Energy bounds for the spin-½ XX–Heisenberg chain with random bonds

An infinite chain has spins Sₙ of length ½ (ħ = 1). A bond of type A adds SˣₙSˣₙ₊₁ + SʸₙSʸₙ₊₁ to H, and one of type B adds 0.5 Sₙ·Sₙ₊₁. Each bond is independently A with probability 2/3. Bound the ground-state energy per site, e.

Bounds are rounded outwards (lower ones down, upper ones up). Gaps and percentages come from the printed numbers.

Share each term equally among the windows of three spins that hold it. H is the sum of the windows' operators, so e is at least the mean of their lowest levels.

bonds | frequency | operator | lowest level
AA | 4/9 | 0.5 (Sˣ₁Sˣ₂ + Sʸ₁Sʸ₂) + 0.5 (Sˣ₂Sˣ₃ + Sʸ₂Sʸ₃) | −√2/4 ≈ −0.3536
AB | 2/9 | 0.5 (Sˣ₁Sˣ₂ + Sʸ₁Sʸ₂) + 0.25 S₂·S₃ | −0.3004
BA | 2/9 | 0.25 S₁·S₂ + 0.5 (Sˣ₂Sˣ₃ + Sʸ₂Sʸ₃) | −0.3004
BB | 1/9 | 0.25 S₁·S₂ + 0.25 S₂·S₃ | −0.25

So e ≥ −0.3185.

From above, cut the chain into blocks in symmetrized ground states, so that cut bonds average to zero. For example, open blocks have ground energies −0.500 for A, −0.375 for B, −1.118 for AAA, −0.995 for AAB, −1.046 for ABA, −0.925 for ABB, −0.873 for BAB and −0.808 for BBB. Cuts chosen from left to right, each after seeing the bonds of the longest allowed block and the next bond, give e ≤ −0.229 for blocks of up to 2 spins, −0.254 for 4, −0.265 for 6, −0.271 for 8 and −0.274 for 10.

In the optimized lower bounds below, each window may pass to the next any operator on their common spins, which can beat the shares printed above. A gap is the distance to −0.274, as a fraction of |e| ≈ 0.274.

spins | words | equal shares | gap | optimized | gap | time
3 | 4 | −0.3185 | 16% | −0.3185 | 16% | 0.1 s
4 | 8 | −0.338 | 23% | −0.318 | 16% | 0.5 s
5 | 16 | −0.308 | 12% | −0.299 | 9.1% | 2 s
6 | 32 | −0.316 | 15% | −0.299 | 9.1% | 15 s

Hence −0.299 ≤ e ≤ −0.274. The lower bound comes from the optimized windows of five spins in this table, by a separate certificate that is not printed. As an uncertified estimate, a matrix-product state on a typical sample of 1500 bonds has −0.285 per site, which suggests that roughly 44% of this gap is the upper bound's.